Casimir bounds for a Heisenberg magnet on an infinite decorated chain of four sites per cell

Site i has spin sᵢ and spin vector Sᵢ (ħ = 1). H is the sum of h over all shifts of the site numbers by multiples of 4. Enclose the ground-state energy per cell, e₀, for
  (a) h = 3S₁·S₂ − S₁·S₅ + 3S₁·S₆ − S₂·S₃ + 3S₂·S₄ + 2S₃·S₇ + 2S₄·S₆, with all spins 1/2
  (b) h = S₁·S₂ + S₁·S₅ + S₁·S₆ + S₂·S₃ + S₂·S₄ + S₃·S₇ + S₄·S₆, with spin 1/2 on sites 1 and 2; 5/2 on sites 3 and 4

Bounds are rounded outwards (lower ones down, upper ones up). Percentages come from the rounded numbers as printed.

(a) Giving each term its own lowest eigenvalue, e₀ ≥ −41/4. Larger blocks can do better, and the addition of angular momenta solves some of them. Translates of a term count as the same term.

If the spins of two groups of sites add up to p ≥ q, the scalar product of their spin vectors is at least −q(p + 1). Allowing stars (a site with some of its neighbours), write h as the sum of the left sides in
  −S₁·S₅ ≥ −1/4
  −S₂·S₃ ≥ −1/4
  S₆·(S₁ + S₅ + S₈) ≥ −(1/2)·(5/2) = −5/4
  2S₆·(S₁ + S₄ + S₅ + S₈) ≥ −2·(1/2)·3 = −3
  S₇·(S₃ + S₁₁) ≥ −(1/2)·2 = −1
The shared terms add up: 1 + 2 = 3 for S₁·S₆, S₁·S₂, S₂·S₄; 1·2 = 2 for S₃·S₇. So e₀ ≥ −23/4 = −5.75. Allowing fully connected groups gains nothing. Allowing bipartite blocks (two groups with every bond between them) gains nothing.

For an upper bound, take the state, repeated every eight sites, with
  S₅ + S₉ + S₁₂ + S₁₆ (spin 2) and S₁₀ + S₁₄ (spin 1) coupled to spin 1 up, with scalar product −3 and ⟨S₅ᶻ⟩ = ⟨S₉ᶻ⟩ = ⟨S₁₂ᶻ⟩ = ⟨S₁₆ᶻ⟩ = 3/8, ⟨S₁₀ᶻ⟩ = ⟨S₁₄ᶻ⟩ = −1/4
  the singlet S₇·S₁₁ = −3/4
In a group of sites at its largest spin p, Sᵢ acts as sᵢ/p times the group's spin, and an inner bond gives sᵢsⱼ. The moments follow from a rule: if spins p and q are coupled to total spin S with Sᶻ = S, the first has the mean z component [S(S+1) + p(p+1) − q(q+1)]/(2S + 2). A bond between separate factors of the state gives ⟨Sᵢᶻ⟩⟨Sⱼᶻ⟩. Two cells give e₀ ≤ [3·(−3/8) − (3/8)·(3/8) + 3·(−3/8) + 3·(−3/8) + 2·(−3/8) + 3·(3/8)·(−1/4) − 1/4 + 3·(−3/8) + 3·(−3/8) + 2·(−3/4) + 2·(3/8)·(−1/4)]/2 = −559/128 ≤ −4.3671.

Hence −5.75 ≤ e₀ ≤ −4.3671, a gap of 32% of the trial energy's depth below the spectrum's mean (at 0). A ring of 12 sites gives −4.868 (uncertified).

(b) Term by term, e₀ ≥ −65/4.

Allowing stars, write h as the sum of the left sides in
  (1/2)S₅·(S₁ + S₉) ≥ −(1/2)·(1/2)·2 = −1/2
  S₆·(S₁ + S₄ + S₅ + S₇ + S₈) ≥ −(1/2)·(19/2) = −19/4
  (1/2)S₇·(S₃ + S₁₁) ≥ −(1/2)·(5/2)·6 = −15/2
Here (1/2)·2 = 1 for S₁·S₅, S₃·S₇. So e₀ ≥ −51/4 = −12.75.

Over all pairs of a group with total spin S, Σ Sᵢ·Sⱼ = [S(S+1) − Σ sᵢ(sᵢ+1)]/2. Allowing fully connected groups, write h as the sum of the left sides in
  (1/2)S₆·(S₄ + S₈) ≥ −(1/2)·(1/2)·6 = −3/2
  (1/2)S₆·(S₄ + S₇ + S₈) ≥ −(1/2)·(1/2)·(17/2) = −17/8
  (1/2)S₇·(S₃ + S₆ + S₁₁) ≥ −(1/2)·(5/2)·(13/2) = −65/8
  S₁·S₅ + S₁·S₆ + S₅·S₆ ≥ (3/4 − 3·(3/4))/2 = −3/4
Here 1/2 + 1/2 = 1 for S₄·S₆, S₂·S₄, S₂·S₃; (1/2)·2 = 1 for S₃·S₇. So e₀ ≥ −25/2 = −12.5. Allowing bipartite blocks gains nothing.

For an upper bound, take the state, repeated every eight sites, with
  S₄ + S₈ (spin 5) and S₆ coupled to spin 9/2 down, with scalar product −3 and ⟨S₄ᶻ⟩ = ⟨S₈ᶻ⟩ = −27/11, ⟨S₆ᶻ⟩ = 9/22
  the singlet S₅·S₉ = −3/4
  S₂ᶻ = 1/2, S₃ᶻ = −5/2, S₇ᶻ = 5/2
Two cells give e₀ ≤ [(1/2)·(−5/2) + (1/2)·(−27/11) + (−5/2)·(5/2) − 3/2 − 3/4 + (9/22)·(5/2) − 3/2 + (5/2)·(−5/2) + (−27/11)·(1/2)]/2 = −833/88 ≤ −9.4659.

Hence −12.5 ≤ e₀ ≤ −9.4659, a gap of 32% of the trial energy's depth below the spectrum's mean (at 0).